Temple and Lehmann bounds for a power-law potential in the d wave

In the continuum in three dimensions, H = −∇² + V(r) (ħ = 1, mass ½), with V(r) = r^(4/3). Bound the lowest level E with ℓ = 2, using N-term polynomials in r times r³ e^(−1.5r) or in r² times r³ e^(−0.3r²) as reduced radial functions. Errors are relative to the kinetic energy.

Bounds are rounded outwards (lower ones down, upper ones up), and Temple's parameter ρ is rounded down. Errors and the gap come from the printed numbers.

Temple's bound, E ≥ ⟨H⟩ − σ²/(ρ − ⟨H⟩) with σ² = ⟨H²⟩ − ⟨H⟩², follows from (H − E)(H − ρ) ≥ 0. It needs a ρ above ⟨H⟩ and no higher than the rest of this sector's spectrum. Interval arithmetic shows V + 6/r² ≥ 19.5147 + 0.121824/sinh²(0.15r) − 18.398475 sech²(0.15r). That Pöschl–Teller potential, a constant plus α²s(s − 1)/sinh²(αr) − α²b(b + 1) sech²(αr) with α = 0.15, s = 2.88 and b = 28.1, adds −α²(b − s − 2n)² to that constant for n nodes. It therefore has its second level at 19.5147 − (0.15·23.22)² ≈ 7.383, so take ρ = 7.3. For reference, node counting gives 5.23725779 < E < 5.23725780, with a kinetic energy near 2.09. The tables give the N-term Ritz upper bound, that state's variance and Temple bound, and Lehmann's lower bound. Brackets give errors from the middle of the node count's interval.

For u = r³ e^(−1.5r), Hu/u = 9/r − 2.25 + r^(4/3). ⟨1/r⟩ = 1/2 = 0.5 and ⟨r^(4/3)⟩ ≈ 3.190775, so ⟨H⟩ ≈ 5.440775. The square is 81/r² − 40.5/r + 5.0625 + 18r^(1/3) − 4.5r^(4/3) + r^(8/3), so ⟨H²⟩ ≈ 24.3000 − 20.2500 + 5.0625 + 23.4957 − 14.3585 + 12.7850 ≈ 31.0347 and σ² ≈ 1.4327. Temple subtracts 1.4327/1.8592 ≈ 0.7706.
With u normalized and ru added, the matrices of 1, H and H² are S ≈ [[1, 2.33333], [2.33333, 6.22222]], H ≈ [[5.44078, 12.6133], [12.6133, 35.5746]] and G ≈ [[31.0347, 69.5982], [69.5982, 212.118]]. From the unrounded entries, Ritz's equation is λ² − 13.5854λ + 44.3044 ≈ 0. Lehmann's bound, the best Temple bound in the span, is the root below ρ of det(G − ρH − λ(H − ρS)), here λ² − 20.1554λ + 75.0638 ≈ 0.
N | Ritz | its σ² | its Temple bound | Lehmann
1 | 5.45 (10%) | 1.43 | 4.67 (27%) | 4.67 (27%)
2 | 5.44 (9.7%) | 1.30 | 4.74 (24%) | 4.93 (15%)
3 | 5.270 (1.6%) | 0.214 | 5.164 (3.5%) | 5.194 (2.1%)
4 | 5.24902 (0.56%) | 0.2011 | 5.150 (4.2%) | 5.198 (1.9%)
6 | 5.2385 (0.059%) | 0.0155 | 5.2309 (0.30%) | 5.2338 (0.17%)
8 | 5.237603 (0.017%) | 0.00867 | 5.2333 (0.19%) | 5.2355 (0.084%)
At N = 8 (70 ms), the Ritz state's innermost 1% of probability carries 59% of σ², and its outermost 1% carries 25%.

For u = r³ e^(−0.3r²), Hu/u = 4.2 + r^(4/3) − 0.36r². ⟨r^(4/3)⟩ ≈ 3.141093 and ⟨r²⟩ = 35/6 ≈ 5.833333, so ⟨H⟩ ≈ 5.241093. The square is 17.64 + 8.4r^(4/3) − 3.024r² + r^(8/3) − 0.72r^(10/3) + 0.1296r⁴, so ⟨H²⟩ ≈ 17.640000 + 26.385182 − 17.640000 + 11.137009 − 15.705465 + 5.670000 ≈ 27.48673 and σ² ≈ 0.01767. Temple subtracts 0.01767/2.059 ≈ 0.008582.
Adding r²u gives S ≈ [[1, 5.83333], [5.83333, 43.75]], H ≈ [[5.24109, 30.5631], [30.5631, 250.544]] and G ≈ [[27.4867, 160.255], [160.255, 1472.97]]. From the unrounded entries, Ritz's equation is λ² − 12.67936λ + 38.98463 ≈ 0. Lehmann's is λ² − 13.21262λ + 41.75656 ≈ 0.
N | Ritz | its σ² | its Temple bound | Lehmann
1 | 5.2411 (0.18%) | 0.0177 | 5.2325 (0.23%) | 5.2325 (0.23%)
2 | 5.24109 (0.18%) | 0.0177 | 5.2324 (0.23%) | 5.2327 (0.22%)
3 | 5.237463 (0.0098%) | 0.00169 | 5.23664 (0.030%) | 5.23673 (0.025%)
4 | 5.237339 (0.0039%) | 0.000799 | 5.23695 (0.015%) | 5.23695 (0.015%)
6 | 5.2372650 (0.00034%) | 0.000110 | 5.237211 (0.0022%) | 5.237211 (0.0022%)
8 | 5.2372591 (0.000062%) | 0.0000267 | 5.237246 (0.00056%) | 5.237246 (0.00056%)
At N = 8 (60 ms), the Ritz state's innermost 1% of probability carries 47% of σ², and its outermost 1% carries 14%.

With ρ = 7.3, the tables give at best 5.237246 ≤ E ≤ 5.2372591, a gap of 0.00063%.